Local energies of the spin-(½, 3/2, ½) Ising period-three chain with single-ion anisotropy and a field along x

Each cell n ∈ ℤ has spins aₙ, bₙ and cₙ of lengths ½, 3/2 and ½ (ħ = 1), and

H = Σₙ [aᶻₙbᶻₙ + 0.75 bᶻₙcᶻₙ + 0.5 cᶻₙaᶻₙ₊₁ + 0.25 (bᶻₙ)² − 0.5 (aˣₙ + bˣₙ + cˣₙ)].

Bound the ground-state energy per cell, e, by Barta's inequality with Jastrow functions.

Bounds are rounded outwards (lower ones down, upper ones and ⟨H⟩ up), but values after ≈ are rounded to the nearest. Gaps come from the printed bounds.

No off-diagonal element in the z basis is positive. The ground state is then nonnegative, so for any ψ > 0, e is an average of the local energy Hψ/ψ per cell over configurations, and at least its minimum. For spins of length s and z component m, put ψ = φ Π √binomial(2s, s + m). A step from m to m ± 1 then contributes s ∓ m in place of a square root. A pattern lists the sites in the order a₁, b₁, c₁, a₂, … and repeats. Single and double arrows are m = ±½ and ±3/2.

For φ = 1 the local energy is 0.75 on ↑⇑↑, −0.625 on ↑⇑↓, −1.25 on ↑↑↓, −1.5 on ↑↓↑, −1.875 on ↑⇓↑ and −2.125 on ↑⇓↑↓⇑↓, and a search of all patterns finds nothing lower than −2.125.

For φ = Πₙ u^((bᶻₙ)²), lowering aᶻₙ multiplies φ by 1; lowering bᶻₙ, by u^(−2bᶻₙ + 1); lowering cᶻₙ, by 1 (with the values before the move).

pattern | local energy | at u = 5/4
↑⇑↑ | 1.5 − 0.75u⁻² | 1.0200
↑⇑↓ | 0.125 − 0.75u⁻² | −0.3550
↑↑↑ | −0.375 − 0.25u² | −0.7656
↑↑↓ | −1 − 0.25u² | −1.3906
↑↓↑ | −1.25 − 0.25u² | −1.6406
↑↓↑↓↑↓ | −1.5 − 0.25u² | −1.8906
↑⇓↑↓⇑↓ | −1.375 − 0.75u⁻² | −1.8550

Each piece of the local energy depends on at most two consecutive spins, so a configuration is a path through overlapping words, and the lowest is a cycle. The table shows a few, including the lowest from a search of them all, the pattern ↑↓↑↓↑↓, so e ≥ −121/64 ≈ −1.8906.

For φ = Πₙ u^(2 aᶻₙbᶻₙ) v^((bᶻₙ)²) w^(2 bᶻₙcᶻₙ) t^(2 cᶻₙaᶻₙ₊₁), lowering aᶻₙ multiplies φ by u^(−2bᶻₙ) t^(−2cᶻₙ₋₁); lowering bᶻₙ, by u^(−2aᶻₙ) v^(−2bᶻₙ + 1) w^(−2cᶻₙ); lowering cᶻₙ, by w^(−2bᶻₙ) t^(−2aᶻₙ₊₁).

pattern | local energy | at u = 8/11, v = 15/16, w = 8/11, t = 5/7
↑⇑↑ | 2 − 0.25(u⁻³t⁻¹ + w⁻³t⁻¹) − 0.75u⁻¹v⁻²w⁻¹ | −1.4331
↑⇑↓ | 0.625 − 0.25(u⁻³t + w³t) − 0.75u⁻¹v⁻²w | −0.7612
↑↑↑ | 0.625 − 0.5u⁻¹w⁻¹ − 0.25(u⁻¹t⁻¹ + w⁻¹t⁻¹ + uv²w) | −1.3990
↑↑↓ | −0.25(u⁻¹t + wt + uv²w⁻¹) − 0.5u⁻¹w | −1.0951
↑↓↑ | −0.25 − 0.25(u⁻¹v²w⁻¹ + wt⁻¹ + ut⁻¹) − 0.5uw | −1.4390
↑↓↑↓↑↓ | −0.5 − 0.25(u⁻¹v²w⁻¹ + wt + ut) − 0.5uw | −1.4396
↑⇓↑↓⇑↓ | −0.875 − 0.25(w³t + u³t) − 0.75uv⁻²w | −1.46373
↑⇓↓↓↑↓ | −0.125(u⁻¹v²w⁻¹ + w⁻³t⁻¹ + wt + ut⁻¹ + u³t) − 0.375uv⁻²w⁻¹ − 0.25uw | −1.4481

With words of three spins, the search finds no cycle below the pattern ↑⇓↑↓⇑↓, so e ≥ −1.4638.

A matrix-product state of bond dimension 32 gives e ≤ −1.348. Each row below optimizes one factor for every product of z components of its type and of even degree. Distances count places in the order above. The factors printed above were simplified, so a row of the same type can do better. A gap is the distance to −1.348 as a fraction of that bound's depth below the infinite-temperature energy of 0.3125.

products | factors | e ≥ | gap | some lowest patterns | ⟨H⟩ in ψ | time
one site | 1 | −1.87501 | 32% | ↑↓↑↓↑↓, ↑⇓↑↓⇑↓ | −0.937 | 0.01 s
pairs, distance ≤ 1 | 4 | −1.448 | 6.0% | ↑⇑↑, ↑↓↑, ↓⇓↓ | −1.315 | 0.01 s
pairs, distance ≤ 2 | 7 | −1.416 | 4.1% | ↑⇑↓↓⇓↑, ↑↓↑↓↑↓, ↑↓↓↓↑↑ | −1.331 | 0.03 s
pairs, distance ≤ 3 | 10 | −1.404 | 3.4% | ↓⇑↓, ↑↓↑↓⇑↓, ↑↓↑↓↑↓ | −1.337 | 0.06 s
pairs, distance ≤ 4 | 13 | −1.400 | 3.1% | ↓⇑↓, ↑↓↑↓⇑↓, ↑↓↑↓↑↓ | not computed | 0.2 s
degree ≤ 4, distance ≤ 1 | 6 | −1.444 | 5.8% | ↑⇑↑, ↑↑↑, ↓↑↓ | −1.316 | 0.03 s
degree ≤ 4, distance ≤ 2 | 14 | −1.389 | 2.5% | ↑⇑↑↓⇓↓, ↑⇑↓↓⇓↑, ↑↑↑↓↓↓ | −1.3397 | 0.2 s

So local energies and that state give −1.389 ≤ e ≤ −1.348. The lower bound comes from the optimized factors of the row “degree ≤ 4, distance ≤ 2”, by a separate certificate that is not printed. For comparison, locally translation-invariant density matrices on five spins give e ≥ −1.361 (0.2 s), a gap of 0.013, which is 3.2 times narrower than the 0.041 of local energies. Altogether, with those density matrices, −1.361 ≤ e ≤ −1.348.